16 particles with the Coulomb repulsion 1/r in a periodic 2D cell

16 identical classical particles lie in a periodic cell of area 16, which is a 1 : √2 rectangle. They and their images interact by v(r) = 1/r, in a uniform neutralizing background. Enclose e₀, the least value of the energy per particle e.

Bounds, including those on the frustration, are rounded outwards (lower ones down, upper ones up) after allowing for numerical error, which can move even a round value. Gaps come from the printed bounds.

The edges are 3.364, 4.757, and the wave exp(2πik·x) with indices (n₁ n₂) has k² = q/22.627, where q = 2n₁² + n₂². Take Ewald's split v = s + w with s = erfc(√π r)/r, and let a hat denote the Fourier transform. Then e = b + ½ Σ s(r) + ½ Σ m ŵ(k). The first sum is over a particle's partners and images, averaged over particles, and the second over k ≠ 0, with m = |Σ exp(2πik·x)|²/256. The constant is b = [−ŝ(0) − w(0)]/2 = −2. Both sums are nonnegative, so e₀ ≥ −2.0001.

A Bravais lattice fits if its reciprocal basis has integer indices with determinant ±16. The best found are:
basis | q | first three r (partners) | ½ Σ s | ½ Σ m ŵ | e, at most
(2 4) (2 −4) | 24, 24 | 1.03 (4), 1.189 (2), 1.682 (2) | 0.02153 | 0.02153 | −1.9569
(3 2) (2 −4) | 22, 24 | 0.986 (2), 1.03 (2), 1.296 (2) | 0.0242 | 0.0242 | −1.9516
(3 −1) (1 5) | 19, 27 | 0.916 (2), 1.092 (2), 1.394 (2) | 0.0298 | 0.0298 | −1.9404
(1 4) (4 0) | 18, 32 | 0.892 (2), 1.189 (2), 1.226 (2) | 0.03262 | 0.03262 | −1.9347
None of 304 numerical descents beats the first.

Following Delsarte and Yudin, move a function g(x) = Σ g_k cos(2πk·x)/16 from the first sum to the second. Both stay nonnegative if g lies below s summed over images and g_k ≥ −ŵ(k), and the bound rises by [g₀ − g(0)]/2. Linear programs find g, and Taylor bounds on boxes prove the inequality. Gaps are relative to the 0.0431 between b and the upper bound. Unused waves have g_k = 0, so their ½ Σ m ŵ is dropped, which is listed for the best trial on the same scale. The relaxed (dual) optimum can give an unused wave an impossible m ≤ −0.002, and the first with k² < 5.5 is named.
q up to | waves | lower bound | gap | dropped | violated | seconds
6 | 14 | −1.9949 | 88% | 50% | m(2 0) = −0.36 | 0.2
12 | 30 | −1.9819 | 58% | 50% | m(2 3) = −0.29 | 0.1
25 | 56 | −1.9724 | 36% | 5.6% | m(2 5) = −0.042 | 0.3
50 | 108 | −1.9593 | 5.6% | under 0.1% | m(1 7) = −0.15 | 0.3
76 | 172 | −1.9584 | 3.5% | under 0.1% | m(0 9) = −0.0033 | 0.8
114 | 258 | −1.9584 | 3.5% | under 0.1% | m(3 10) = −0.17 | 1.2
So −1.9584 ≤ e₀ ≤ −1.9569.

Some waves of the best certificate, with m averaged over those related by symmetry (uncertified; 0 means zero within the solvers' tolerance):
indices | number | q | k | ŵ | ŵ + g_k | m, relaxed | m, trial
(0 1) | 2 | 1 | 0.210 | 2.85 | 2.89 | 0 | 0
(1 0) | 2 | 2 | 0.297 | 1.53 | 1.57 | 0 | 0
(1 1) | 4 | 3 | 0.364 | 0.993 | 1.02 | 0 | 0
(2 2) | 4 | 12 | 0.728 | 0.0933 | 0.0717 | 0 | 0
(0 4) | 2 | 16 | 0.841 | 0.0417 | 0.0269 | 0 | 0
(2 3) | 4 | 17 | 0.867 | 0.0344 | 0.0153 | 0 | 0
(1 4) | 4 | 18 | 0.892 | 0.0284 | 0.0122 | 0 | 0
(3 0) | 2 | 18 | 0.892 | 0.0284 | 0.00582 | 0 | 0
(3 1) | 4 | 19 | 0.916 | 0.0236 | 0.0033 | 0 | 0
(3 2) | 4 | 22 | 0.986 | 0.0136 | 0 | 0.22 | 0
(2 4) | 4 | 24 | 1.030 | 0.00955 | 0 | 0.15 | 1
(0 5) | 2 | 25 | 1.051 | 0.00801 | 0 | 0.44 | 0
(1 5) | 4 | 27 | 1.092 | 0.00566 | 0 | 0.15 | 0
(3 3) | 4 | 27 | 1.092 | 0.00566 | 0 | 0.54 | 0
(4 0) | 2 | 32 | 1.189 | 0.00242 | 0 | 0.15 | 1
(2 5) | 4 | 33 | 1.208 | 0.00204 | 0.00096 | 0 | 0
(4 1) | 4 | 33 | 1.208 | 0.00204 | 0 | 0.10 | 0
(3 4) | 4 | 34 | 1.226 | 0.00173 | 0.0015 | 0 | 0
(0 6) | 2 | 36 | 1.261 | 0.00124 | 0 | 0.21 | 0
(4 2) | 4 | 36 | 1.261 | 0.00124 | 0.00020 | 0 | 0
(0 8) | 2 | 64 | 1.682 | 1.48×10⁻⁵ | 0.00023 | 0 | 1
Over all waves, and from unrounded values, the trial's ½ Σ (ŵ + g_k) m is 31% of the gap, with 16% from (0 8), and its pairs' s − g is the rest.

The infinite triangular crystal has e = −1.96052. This cell provably frustrates it, by between 0.0021 and 0.0037 per particle.